Eight spin-polarized electrons on Haldane's sphere at 2l = 26 with Coulomb repulsion in the n = 2 level

N = 8 spin-polarized electrons share the 27 orbitals of one Landau level on a sphere, a finite shell with l = 13. That is the value 2l = (7/2) N − 2 of Jain's ν = 2/7 state. With n_m the number of pairs of angular momentum 2l − m (m odd), and Haldane's pseudopotentials V_m as coefficients,
H = 0.4229 n₁ + 0.3838 n₃ + 0.3252 n₅ + 0.2614 n₇ + 0.2298 n₉ + 0.21 n₁₁ + 0.1964 n₁₃ + 0.1866 n₁₅ + 0.1794 n₁₇ + 0.1742 n₁₉ + 0.1705 n₂₁ + 0.1681 n₂₃ + 0.1668 n₂₅.
These are the rounded values for 1/r (in units of e²/εℓ) in the n = 2 Landau level, with r the chord in magnetic lengths ℓ and radius √11. There is no neutralizing background. Bound the ground-state energy E.

Bounds are rounded outwards (lower ones down, upper ones up), and the certificate's constant down. Gaps come from the printed numbers, and the shares of the excess are rounded to sum to 100%.

The 13 numbers n_m ≥ 0 sum to 28. Spread evenly over the pair states they give 7.778, the mean energy of all 2,220,075 states. The occupations 110000000000000111111000000 of the L_z orbitals give E ≤ 7.228. An unrestricted determinant (0.1 s) gives E ≤ 7.139. The best vector in 46,029 occupation states (3 s) gives E ≤ 7.072. Gaps to the best upper bound are given as shares of the 0.706 gained below that mean.

Minimizing ⟨H⟩ over mean n_m, under conditions that every state obeys, bounds E from below. The rank-k density multipole has the square G_k = 8 + 2 Σ R_k(m) n_m ≥ 0, where the 6j symbol in R_k(m) = 27(−1)^m{13 13 26−m; 13 13 k} makes it a polynomial in x = (26 − m)(27 − m)/364 − 1: R₁ = x, R₂ = (1092 x² + 3 x − 364)/725.
With G₁ alone, the minimum 6.506 has n₇ = 84/37 and n₉ = 952/37, where R₁ ≈ 0.044, −0.159 and G₁ = 0. Dually, with rounded multipliers, every V_m ≥ 0.2545 + 0.1554 R₁, and Σ R_k n_m ≥ −4, so E ≥ 28·0.2545 − 4·0.1554 ≥ 6.504.
With G₁ and G₂ alone, the minimum 6.940 has n₁ ≈ 3.87, n₉ ≈ 20.30 and n₂₅ ≈ 3.83, where R₂ ≈ 0.431, −0.464, 0.984 and G₁ = G₂ = 0. Dually, again with rounded multipliers, every V_m ≥ 0.2773 + 0.1588 R₁ + 0.0481 R₂, so E ≥ 28·0.2773 − 4·0.2069 ≥ 6.936.
With G₁, …, G₅ alone, the minimum 6.959 has n₁ ≈ 3.12, n₇ ≈ 7.41, n₉ ≈ 12.20 and n₂₁ ≈ 5.27, where R₅ ≈ −0.427, 0.109, −0.255, −0.069 and G₁ = G₂ = G₅ = 0.
Each row gives the bound, and the multipole that its minimum violates most, both from unrounded n_m.
conditions | E ≥ | gap | worst multipole | time
G_k, k ≤ 1 | 6.506 | 80% | G₂ = −18 | <1 ms
G_k, k ≤ 2 | 6.940 | 19% | G₅ = −13 | 1 ms
G_k, k ≤ 3 | 6.940 | 19% | G₅ = −13 | 1 ms
G_k, k ≤ 4 | 6.940 | 19% | G₅ = −13 | 1 ms
G_k, k ≤ 5 | 6.959 | 16% | G₆ = −5.5 | 2 ms
G_k, k ≤ 6 | 6.959 | 16% | G₁₈ = −0.68 | 3 ms
G_k, k ≤ 8 | 6.959 | 16% | G₁₈ = −0.68 | 3 ms
G_k, k ≤ 10 | 6.959 | 16% | G₁₈ = −0.68 | 4 ms
G_k, k ≤ 12 | 6.959 | 16% | G₁₈ = −0.68 | 6 ms
G_k, k ≤ 16 | 6.959 | 16% | G₁₈ = −0.68 | 10 ms
G_k, k ≤ 20 | 6.961 | 16% | all ≥ 0 | 20 ms
Onsager's choice, subtracting the potential's own multipole expansion, gives 5.976 (gap 155%).

A rounded certificate for the full linear program subtracts
0.0793 G₁ + 0.0241 G₂ + 0.002 G₅ + 0.0006 G₆ + 0.0008 G₁₇ + 0.0022 G₁₈
from H, leaving the constant −0.87200 and pair energies ≥ 0.27971. So E ≥ 28·0.27971 − 0.87200 ≥ 6.959. The best trial state's excess of 0.113 over that sits, by unrounded values, in n₅ (33%), G₂ (20%), G₁₈ (11%), n₁₃ (10%), n₃ (6%) and G₅ (6%), with the other 14% in smaller terms. The unrounded certificate, which isn't printed, proves the stronger 6.961.

For cubic O, O†O + OO† has no three-body part, so it constrains the n_m too. Its positivity for O = a†a†a† (T1: 35 blocks up to 5×5, 70 ms) leaves the bound as it is. Adding O = a†a†a (T2: 39 blocks up to 13×13, 0.2 s) gives 7.019 (gap 7.5%). In all, 7.019 ≤ E ≤ 7.072, with the lower bound from the run with T2, whose own certificate isn't printed.

The mean n_m for m ≤ 19 at each optimum, and the structure factor from all the unrounded n_m (uncertified):
m | x | spread evenly | linear program | + T1, T2 | best trial
1 | 0.79 | 4.07 | 2.28 | 4.37 | 3.90
3 | 0.52 | 3.75 | 0 | 0.09 | 0.27
5 | 0.27 | 3.43 | 0 | 0.00 | 1.82
7 | 0.04 | 3.11 | 13.82 | 6.11 | 4.27
9 | −0.16 | 2.79 | 5.67 | 3.55 | 4.23
11 | −0.34 | 2.47 | 0.79 | 5.20 | 4.80
13 | −0.50 | 2.15 | 0 | 3.52 | 3.53
15 | −0.64 | 1.83 | 0 | 2.79 | 2.36
17 | −0.75 | 1.52 | 0 | 1.60 | 1.55
19 | −0.85 | 1.20 | 0 | 0.59 | 0.81
G_k/8 for k = 1, …, 12, linear program: 0, 0, 0.12, 3.44, 0, 0, 0.30, 1.94, 1.15, 0.41, 0.43, 1.02.
+ T1, T2: 0.00, 0.09, 2.24, 0.86, 0.31, 0.31, 0.49, 0.90, 0.96, 0.77, 0.63, 0.87.
Best trial: 0.004, 0.11, 1.99, 0.89, 0.42, 0.50, 0.59, 0.71, 0.86, 0.92, 0.87, 0.94.

Adding ⟨H⟩ ≤ 7.072 and extremizing each quantity proves that every ground state has 2.18 ≤ ⟨n₁⟩ ≤ 4.91, ⟨n₃⟩ ≤ 2.50, 4.18 ≤ ⟨G₃⟩ ≤ 18.93 and G₁ ≤ 0.692. As L(L + 1) = 182 G₁, its angular momentum is L ≤ 10, out of a possible 76.